Temple's bound by hand for the lowest S level of charges −2, −1, +7 with masses 1, 1, 20

Particles 1, 2 and 3 have charges −2, −1, +7 and masses 1, 1, 20, and move in continuous space. With ħ = 1,
H = p₁²/2 + p₂²/2 + p₃²/40 − 14/r₁ − 7/r₂ + 2/r₁₂,
where r₁ and r₂ are measured from particle 3 and p₃ = −p₁ − p₂.
The S sector has L = 0 and even parity. Its continuum starts at E∞ = −280/3, the 1s energy of the pair (1, 3), whose reduced mass is about 0.9524. Enclose its lowest level E₁ with a single exponential, relative to the binding energy B = E∞ − E₁.

Bounds are rounded outwards (lower ones down, upper ones up). Gaps and the final percentages come from the printed numbers.

Removing the recoil. Particle 3's kinetic energy and a share of particle 1's attraction form a hydrogenic problem, so p₃²/40 − 0.667/r₁ ≥ −20 × 0.667²/2. That leaves an atom with a fixed centre:
H ≥ H′ = p₁²/2 + p₂²/2 − 13.333/r₁ − 7/r₂ + 2/r₁₂ − 4.44889

The next level. Removing the positive term 2/r₁₂ lowers the first levels to −117.8333… (1s1s), −99.4583… (1s2s) and −96.0555… (1s3s). On 1s1s and 1s2s, r₁₂ has the matrix D ≈ [0.24747, −0.073676; −0.073676, 0.86626], and by Cauchy–Schwarz 1/r₁₂ is at least the operator that is D⁻¹ on them and 0 elsewhere (Bazley's projection). Adding 2D⁻¹ to their energies gives [−109.5416, 0.7052; 0.7052, −97.0895], with eigenvalues −109.581 and −97.050. 1s3s and the higher states stay put, so, rounding down, E₂ ≥ −97.05. With no level in between, (H − E₁)(H + 97.05) ≥ 0, which is Temple's E₁ ≥ ⟨H⟩ − σ²/(−97.05 − ⟨H⟩) for a state with ⟨H⟩ < −97.05 and variance σ².

An uncorrelated function. Take φ = exp(−13.2r₁ − 5.8r₂), with θᵢ the angle at particle i:
Hφ/φ = −109.137 − 0.14/r₁ − 0.91/r₂ + 2/r₁₂ − 3.828 cos θ₃.
Here ⟨1/r₁⟩ = 13.2, ⟨1/r₂⟩ = 5.8, ⟨1/r₁₂⟩ ≈ 4.8840 and ⟨cos θ₃⟩ = 0, so ⟨H⟩ ≈ −109.137 − 1.848 − 5.278 + 9.768 = −106.495, which rounds up to −106.49. Also ⟨1/r₁₂²⟩ ≈ 41.954, ⟨1/r₁²⟩ = 348.48, ⟨1/(r₁r₁₂)⟩ ≈ 69.426, ⟨1/r₂²⟩ = 67.28, ⟨1/(r₂r₁₂)⟩ ≈ 39.608, ⟨cos² θ₃⟩ = 1/3 and ⟨cos θ₃/r₁₂⟩ ≈ 0.85456. The covariances of 1/r₁, 1/r₂, 1/r₁₂ and cos θ₃ are
[174.24, 0, 4.9572, 0; 0, 33.640, 11.281, 0; 4.9572, 11.281, 18.101, 0.85456; 0, 0, 0.85456, 0.33333].
Weighted by the coefficients in Hφ/φ, the diagonal gives 3.42 + 27.86 + 72.40 + 4.88 and the cross terms −56.92, so σ² ≈ 51.64. Subtracting 51.64/9.44 gives −111.97 ≤ E₁ ≤ −106.49.

A correlated function. Take φ = exp(−13.4r₁ − 6.2r₂ + 0.4r₁₂):
Hφ/φ = −114.61 + 0.07/r₁ − 0.49/r₂ + 1.2/r₁₂ + 5.36 cos θ₁ + 2.48 cos θ₂ − 4.154 cos θ₃.
Here ⟨1/r₁⟩ ≈ 13.244, ⟨1/r₂⟩ ≈ 5.8623, ⟨1/r₁₂⟩ ≈ 4.8348, ⟨cos θ₁⟩ ≈ 0.39066, ⟨cos θ₂⟩ ≈ 0.84433 and ⟨cos θ₃⟩ ≈ −0.025204, so ⟨H⟩ ≈ −114.6100 + 0.9271 − 2.8725 + 5.8018 + 2.0939 + 2.0939 + 0.1047 = −106.4611, which rounds up to −106.46. The covariances of 1/r₁, 1/r₂, 1/r₁₂, cos θ₁, cos θ₂ and cos θ₃ are
[177, −0.338, 5.24, −1.52, 0.845, 0.0978; −0.338, 35.0, 11.3, 0.845, −0.760, 0.0227; 5.24, 11.3, 17.4, −0.222, −0.480, 0.845; −1.52, 0.845, −0.222, 0.284, −0.0358, −0.245; 0.845, −0.760, −0.480, −0.0358, 0.0769, −0.0567; 0.0978, 0.0227, 0.845, −0.245, −0.0567, 0.332].
Weighted by the coefficients in Hφ/φ, the diagonal gives 0.87 + 8.40 + 25.06 + 8.16 + 0.47 + 5.73 and the cross terms −18.80, so σ² ≈ 29.9. Subtracting 29.9/9.41 gives −109.64 ≤ E₁ ≤ −106.46.

For scale, a separate calculation with 91 Hylleraas terms gives −106.66889 ≤ E₁ ≤ −106.66829, whose upper end gives B ≈ 13.3. These are several choices of exp(−αr₁ − βr₂ + γr₁₂), some tuned on a coarse grid:
choice | α, β, γ | E₁ ≤ | σ² | E₁ ≥ | gap/B
hydrogenic | 40/3, 20/3, 0 | −105.80 | 76.94 | −114.60 | 0.66
tuned for ⟨H⟩ at γ = 0 | 13.2, 5.4, 0 | −106.57 | 55.7 | −112.43 | 0.44
tuned for Temple at γ = 0 | 13.2, 5.8, 0 | −106.49 | 51.64 | −111.97 | 0.41
tuned for ⟨H⟩ | 13.2, 5.6, 0.2 | −106.587 | 39.73 | −110.76 | 0.31
tuned for Temple | 13.4, 6.2, 0.4 | −106.46 | 29.9 | −109.64 | 0.24
exact cusps | 40/3, 20/3, 1 | −106.09 | 84.1 | −115.40 | 0.70

One more term, ψ = (1 + t f) exp(−13.4r₁ − 6.2r₂ + 0.4r₁₂), with t chosen for the lower bound:
f | t | E₁ ≤ | σ² | E₁ ≥ | gap/B
r₁₂² | −0.39 | −106.36 | 25.1 | −109.06 | 0.20
r₁r₂ cos θ₃ | 1.2 | −106.52 | 18.4 | −108.47 | 0.15
r₁ | 0.076 | −106.46 | 28.75 | −109.52 | 0.23
r₂² | 1.9 | −106.469 | 25.4 | −109.17 | 0.20
The table leaves out f = r₁₂, (r₁ − r₂)², r₁r₂, r₂ and (r₁₂ − r₂), each of which removes under 3% of the lower bound's error. For f = r₁r₂ cos θ₃, in Lehmann's form, E₁ ≥ −97.05 + ‖(H + 97.05)ψ‖²/⟨ψ|H + 97.05|ψ⟩ ≈ −97.05 − (118.4 − 16.55t + 6.549t²)/(9.411 + 0.1020t − 0.05006t²), which at t = 1.2 is at least −108.47.

Measured from −106.66829, that function's upper bound is 1.1% of B higher and its lower bound 14% lower, against 84% without repulsion. Bazley's small matrix itself gives E₁ ≥ −109.59, which is 22% lower.